A lower bound worked in full for sulfur dioxide (SO₂) with S–O1 at 1.7 Å, (4e, 4o)

The model geometry is C2v, with these bond lengths in Å: each S–O 1.45. Angle: O1–S–O2 119°. From there S–O1 is set to 1.7 Å, the pieces moving rigidly. H is the Coulomb Hamiltonian of 4 electrons in the 4 natural orbitals of a ¹A′ CASSCF/cc-pVDZ solution, with 14 inner orbitals (12 a′, 2 a″) kept full.

Orbitals (Cs labels; main atomic weights):
1 (a′): σ(S–O1); O1 2p 61%, S 3p 27%
2 (a″): mixed π; O1 2p 65%, S 3p 18%
3 (a″): π*(S–O); S 3p 45%, O1 2p 34%
4 (a′): σ*(S–O1); S 3p 43%, O1 2p 31%

With E_pq = Σ_σ a†_pσ a_qσ, and leaving out the constant energy of the nuclei and inner orbitals, H = Σ h_pq E_pq + ½ Σ (pq|rs)(E_pq E_rs − δ_qr E_ps). The integrals below, rounded to whole millihartrees (mEh), define this finite model, whose lower bounds say nothing about the continuum. Those not related to them by permutation symmetry are zero.
h₁₁ = −2124, h₂₂ = −1891, h₃₃ = −1587, h₄₄ = −1579, h₁₄ = 330, h₂₃ = 387
(11|11) = 572, (22|22) = 493, (33|33) = 459, (44|44) = 598, (11|22) = 482, (11|33) = 453, (11|44) = 568, (22|33) = 458, (22|44) = 486, (33|44) = 474
(12|12) = 24, (13|13) = 14, (14|14) = 180, (23|23) = 182, (24|24) = 21, (34|34) = 26
(11|14) = −120, (11|23) = −120, (12|13) = −7, (12|24) = −7, (12|34) = 22, (13|24) = 14, (13|34) = −4, (14|22) = −110, (14|23) = 148, (14|33) = −67, (14|44) = −105, (22|23) = −137, (23|33) = −82, (23|44) = −105, (24|34) = −4

Enclose its lowest singlet energy E by a trial state and a certificate short enough to check.

Energy bounds are rounded outwards (lower ones down, upper ones up), and floors on eigenvalues and the certificate's constant are rounded down. Gaps come from the printed energies.

The determinant Φ with occupations |2200⟩ has E₀ = 2h₁₁ + 2h₂₂ + (11|11) + (22|22) + 4(11|22) − 2(12|12) = −5085. These orthogonal functions have its spin:
E₃₂E₄₁Φ, with squared norm 4 and coupling to Φ −2(13|24) + 4(14|23) = 564
E₃₂²Φ/2, with coupling to Φ (23|23) = 182, lies −2h₂₂ + 2h₃₃ − (22|22) + (33|33) − 4(11|22) + 4(11|33) + 2(12|12) − 2(13|13) = 478 above it
E₄₁²Φ/2, with coupling to Φ (14|14) = 180
E₃₁²E₄₂²Φ/4, with coupling to Φ 0
On Φ and these, H − E₀ has the lower triangle [0; 564, 4578; 182, 548, 478; 180, 548, 0, 1138; 0, 564, 180, 182, 1654]. The coefficients 1, −0.08, −0.25, −0.12, 0.06 give E ≤ −5085 − 123.9178/1.1061 ≤ −5197.03. Full CI, which is numerically exact, gives E ≤ −5200.867, so the correlation energy E₀ − E is 115.867 mEh.

On 4 electrons, H is a sum over pairs of K = (h + h′)/3 + v, where h and h′ act on the pair's two electrons and v is their repulsion. A singlet has on average 3 singlet and 3 triplet pairs. Each costs at least K's lowest eigenvalue for its spin (the D condition). The normalized pair 11 has 2×(−2124)/3 + 572 = −844.0, and 12 has (−2124 − 1891)/3 + 482 ± 24. Here are K's blocks, as rounded lower triangles, each with a floor on its eigenvalues that was proved by exact elimination.
Singlet 11, 14, 22, 23, 33, 44: [−844.0; −14.1, −486.3; 24.0, −9.9, −767.7; −9.9, 36.0, −11.3, −519.3; 14.0, −5.7, 182.0, 66.5, −599.0; 180.0, 7.1, 21.0, −5.7, 26.0, −454.7] ≥ −918.5
Singlet 12, 13, 24, 34: [−832.3; 2.0, −770.0; −7.0, 170.0, −649.7; 162.0, 39.0, 20.0, −555.3] ≥ −908.8
Triplet 12, 13, 24, 34: [−880.3; 16.0, −798.0; −7.0, −126.0, −691.7; −134.0, −47.0, 28.0, −607.3] ≥ −935.2
Triplet 14, 23: [−846.3; 8.0, −883.3] ≥ −885.0
So E ≥ −3×918.5 − 3×935.2 = −5561.1, a gap of 311% of the correlation energy.

Holes give the Q condition. The full shell has the Fock elements F₁₁ = −2124 + 572 + 2×482 − 24 + 2×453 − 14 + 2×568 − 180 = 1236, F₂₂ = −1891 + 493 + 2×482 − 24 + 2×458 − 182 + 2×486 − 21 = 1227, F₃₃ = −1587 + 459 + 2×453 − 14 + 2×458 − 182 + 2×474 − 26 = 1420, F₄₄ = −1579 + 598 + 2×568 − 180 + 2×486 − 21 + 2×474 − 26 = 1848, F₁₄ = −238 and F₂₃ = −271, and the energy tr(h + F) = −1450. Its 4 holes have −F for h and the same repulsion, and form 3 singlet and 3 triplet pairs.
Singlet 11, 14, 22, 23, 33, 44: [−252.0; −57.5, −280.0; 24.0, −9.9, −325.0; −9.9, 36.0, −66.0, −242.3; 14.0, −5.7, 182.0, 11.8, −487.7; 180.0, −36.3, 21.0, −5.7, 26.0, −634.0] ≥ −707.7
Singlet 12, 13, 24, 34: [−315.0; −36.7, −418.3; −37.7, 170.0, −518.0; 162.0, 8.3, −18.7, −589.3] ≥ −673.1
Triplet 12, 13, 24, 34: [−363.0; −22.7, −446.3; 23.7, −126.0, −560.0; −134.0, −16.3, −10.7, −641.3] ≥ −699.7
Triplet 14, 23: [−640.0; 8.0, −606.3] ≥ −641.9
So E ≥ −1450 − 3×707.7 − 3×699.7 = −5672.2, a gap of 407%.

Subtracting squares first does better. Let γ_pq = ⟨E_pq⟩ and Γ_pq,rs = Σ_στ ⟨a†_pσ a†_qτ a_sτ a_rσ⟩ = Γ_qp,sr = Γ_rs,pq in a real state, so that ⟨H⟩ = Σ h_pq γ_pq + ½ Σ (pr|qs) Γ_pq,rs. ‖B‖² is ⟨B†B⟩ summed over any spin components, and P†_pq = a†_p↑a†_q↓ + a†_q↑a†_p↓ (one term if p = q).
s₁ = ‖E₁₄ + 0.92E₂₃ + 0.42E₃₂ + 0.3E₄₁‖² = 0.09γ₁₁ + 0.1764γ₂₂ + 0.8464γ₃₃ + γ₄₄ + 1.09Γ₁₄,₄₁ + 1.0228Γ₂₃,₃₂ + 0.6Γ₁₁,₄₄ + 1.392Γ₁₂,₄₃ + 2.092Γ₁₃,₄₂ + 0.7728Γ₂₂,₃₃
s₂ = ‖E₁₂ − 0.57E₁₃ + 0.54E₄₃ − 0.17E₂₄‖² = γ₂₂ + 0.6165γ₃₃ + 0.0289γ₄₄ − 1.14γ₂₃ + Γ₁₂,₂₁ + 0.3249Γ₁₃,₃₁ + 0.0289Γ₂₄,₄₂ + 0.2916Γ₃₄,₄₃ − 1.14Γ₁₂,₃₁ + 1.08Γ₁₃,₂₄ − 0.6156Γ₁₃,₃₄ − 0.34Γ₁₄,₂₂ + 0.1938Γ₁₄,₃₂ − 0.1836Γ₂₃,₄₄
s₃ = ‖P†₂₂ + 0.25P†₃₃ − 0.18P†₂₃‖² = 1.1273 − 1.0324γ₂₂ − 0.0949γ₃₃ + 0.45γ₂₃ + 0.5Γ₂₂,₂₂ + 0.0324Γ₂₃,₂₃ + 0.0324Γ₂₃,₃₂ + 0.03125Γ₃₃,₃₃ − 0.36Γ₂₂,₂₃ + 0.25Γ₂₂,₃₃ − 0.09Γ₂₃,₃₃
s₄ = ‖E₁₄ + 0.22E₃₃ + 0.19E₃₂ + 0.15E₄₁‖² = 0.0225γ₁₁ + 0.0361γ₂₂ + 0.0484γ₃₃ + γ₄₄ + 0.0836γ₂₃ + 1.0225Γ₁₄,₄₁ + 0.0361Γ₂₃,₃₂ + 0.0484Γ₃₃,₃₃ + 0.3Γ₁₁,₄₄ + 0.38Γ₁₂,₄₃ + 0.057Γ₁₃,₄₂ + 0.506Γ₁₃,₄₃ + 0.0836Γ₂₃,₃₃
s₅ = ‖E₁₃ + 0.54E₁₂ + 0.21E₂₄ + 0.13E₄₃‖² = 0.2916γ₂₂ + 1.0169γ₃₃ + 0.0441γ₄₄ + 1.08γ₂₃ + 0.2916Γ₁₂,₂₁ + Γ₁₃,₃₁ + 0.0441Γ₂₄,₄₂ + 0.0169Γ₃₄,₄₃ + 1.08Γ₁₂,₃₁ + 0.1404Γ₁₃,₂₄ + 0.26Γ₁₃,₃₄ + 0.2268Γ₁₄,₂₂ + 0.42Γ₁₄,₃₂ + 0.0546Γ₂₃,₄₄
s₆ = ‖P†₁₁ + 0.72P†₂₂ + 0.26P†₃₃ + 0.19P†₄₄‖² = 1.6221 − γ₁₁ − 0.5184γ₂₂ − 0.0676γ₃₃ − 0.0361γ₄₄ + 0.5Γ₁₁,₁₁ + 0.2592Γ₂₂,₂₂ + 0.0338Γ₃₃,₃₃ + 0.01805Γ₄₄,₄₄ + 0.72Γ₁₁,₂₂ + 0.26Γ₁₁,₃₃ + 0.19Γ₁₁,₄₄ + 0.1872Γ₂₂,₃₃ + 0.1368Γ₂₂,₄₄ + 0.0494Γ₃₃,₄₄
s₇ = ‖P†₁₁ − 0.36P†₁₄ + 0.16P†₄₄‖² = 1.2848 − 1.1296γ₁₁ − 0.1552γ₄₄ + 0.8352γ₁₄ + 0.5Γ₁₁,₁₁ + 0.1296Γ₁₄,₁₄ + 0.1296Γ₁₄,₄₁ + 0.0128Γ₄₄,₄₄ − 0.72Γ₁₁,₁₄ + 0.16Γ₁₁,₄₄ − 0.1152Γ₁₄,₄₄

In ⟨H⟩ − 150.4s₁ − 55s₂ − 105.3s₃ − 132.2s₄ − 40s₅ − 27s₆ − 38.9s₇, these coefficients change:
constant: −1.1273×105.3 − 1.6221×27 − 1.2848×38.9 ≥ −212.49
γ₁₁: −2124 − 0.09×150.4 − 0.0225×132.2 + 27 + 1.1296×38.9 ≈ −2069.57
γ₂₂: −1891 − 0.1764×150.4 − 55 + 1.0324×105.3 − 0.0361×132.2 − 0.2916×40 + 0.5184×27 ≈ −1866.26
γ₃₃: −1587 − 0.8464×150.4 − 0.6165×55 + 0.0949×105.3 − 0.0484×132.2 − 1.0169×40 + 0.0676×27 ≈ −1783.46
γ₄₄: −1579 − 150.4 − 0.0289×55 − 132.2 − 0.0441×40 + 0.0361×27 + 0.1552×38.9 ≈ −1857.94
γ₁₄: 660 − 0.8352×38.9 ≈ 627.51
γ₂₃: 774 + 1.14×55 − 0.45×105.3 − 0.0836×132.2 − 1.08×40 ≈ 735.06
Γ₁₁,₁₁: 286 − 0.5×27 − 0.5×38.9 = 253.05
Γ₁₂,₂₁: 24 − 55 − 0.2916×40 ≈ −42.66
Γ₁₃,₃₁: 14 − 0.3249×55 − 40 ≈ −43.87
Γ₁₄,₁₄: 568 − 0.1296×38.9 ≈ 562.96
Γ₁₄,₄₁: 180 − 1.09×150.4 − 1.0225×132.2 − 0.1296×38.9 ≈ −124.15
Γ₂₂,₂₂: 246.5 − 0.5×105.3 − 0.2592×27 ≈ 186.85
Γ₂₃,₂₃: 458 − 0.0324×105.3 ≈ 454.59
Γ₂₃,₃₂: 182 − 1.0228×150.4 − 0.0324×105.3 − 0.0361×132.2 ≈ 19.99
Γ₂₄,₄₂: 21 − 0.0289×55 − 0.0441×40 ≈ 17.65
Γ₃₃,₃₃: 229.5 − 0.03125×105.3 − 0.0484×132.2 − 0.0338×27 ≈ 218.9
Γ₃₄,₄₃: 26 − 0.2916×55 − 0.0169×40 ≈ 9.29
Γ₄₄,₄₄: 299 − 0.01805×27 − 0.0128×38.9 ≈ 298.01
Γ₁₁,₁₄: −240 + 0.72×38.9 ≈ −211.99
Γ₁₁,₂₂: 24 − 0.72×27 = 4.56
Γ₁₁,₃₃: 14 − 0.26×27 = 6.98
Γ₁₁,₄₄: 180 − 0.6×150.4 − 0.3×132.2 − 0.19×27 − 0.16×38.9 ≈ 38.75
Γ₁₂,₃₁: −14 + 1.14×55 − 1.08×40 = 5.5
Γ₁₂,₄₃: 296 − 1.392×150.4 − 0.38×132.2 ≈ 36.41
Γ₁₃,₂₄: 44 − 1.08×55 − 0.1404×40 ≈ −21.02
Γ₁₃,₃₄: −8 + 0.6156×55 − 0.26×40 ≈ 15.46
Γ₁₃,₄₂: 296 − 2.092×150.4 − 0.057×132.2 ≈ −26.17
Γ₁₃,₄₃: −134 − 0.506×132.2 ≈ −200.89
Γ₁₄,₂₂: −14 + 0.34×55 − 0.2268×40 ≈ −4.37
Γ₁₄,₃₂: 28 − 0.1938×55 − 0.42×40 ≈ 0.54
Γ₁₄,₄₄: −210 + 0.1152×38.9 ≈ −205.52
Γ₂₂,₂₃: −274 + 0.36×105.3 ≈ −236.09
Γ₂₂,₃₃: 182 − 0.7728×150.4 − 0.25×105.3 − 0.1872×27 ≈ 34.39
Γ₂₂,₄₄: 21 − 0.1368×27 ≈ 17.31
Γ₂₃,₃₃: −164 + 0.09×105.3 − 0.0836×132.2 ≈ −165.57
Γ₂₃,₄₄: −8 + 0.1836×55 − 0.0546×40 ≈ −0.09
Γ₃₃,₄₄: 26 − 0.0494×27 ≈ 24.67
Sharing each, unrounded, among its equal moments gives new integrals, and a new K.
Singlet 11, 14, 22, 23, 33, 44: [−873.61; −2.00, −870.36; 4.56, −3.09, −870.47; −9.90, 22.27, 6.31, −742.00; 6.98, −5.66, 34.39, 56.18, −751.18; 38.75, 2.58, 17.31, −0.06, 24.67, −642.60] ≥ −881.16
Singlet 12, 13, 24, 34: [−872.61; 5.26, −875.21; −12.41, −23.59, −737.75; 32.20, 11.87, 13.51, −730.52] ≥ −881.15
Triplet 12, 13, 24, 34: [−787.28; −0.24, −787.47; −1.59, 2.58, −773.05; −4.20, 3.59, 21.51, −749.09] ≥ −787.93
Triplet 14, 23: [−622.06; 21.73, −781.97] ≥ −784.88
So E ≥ −212.49 − 3×881.16 − 3×787.93 = −5219.76, a gap of 16%, and with the short trial state −5219.76 ≤ E ≤ −5197.03.

What each square buys, with the weights optimized afresh each time:
square | E ≥ with those up to it | E ≥ with all but it
s₁ | −5348.8 | −5493
s₂ | −5308.2 | −5334.6
s₃ | −5289.9 | −5272.9
s₄ | −5277.0 | −5268.1
s₅ | −5260.4 | −5265.2
s₆ | −5237.8 | −5252.2
s₇ | −5219.5 | −5237.8

A semidefinite program over all squares of aa, a†a† and a†a (DQG) certifies −5206.06 (a gap of 4.5%, in 0.02 s). Adding T1 and T2′, the sums of two squares of cubic operators whose three-electron terms cancel, gives −5201.619 (a gap of 0.65%, in 0.06 s).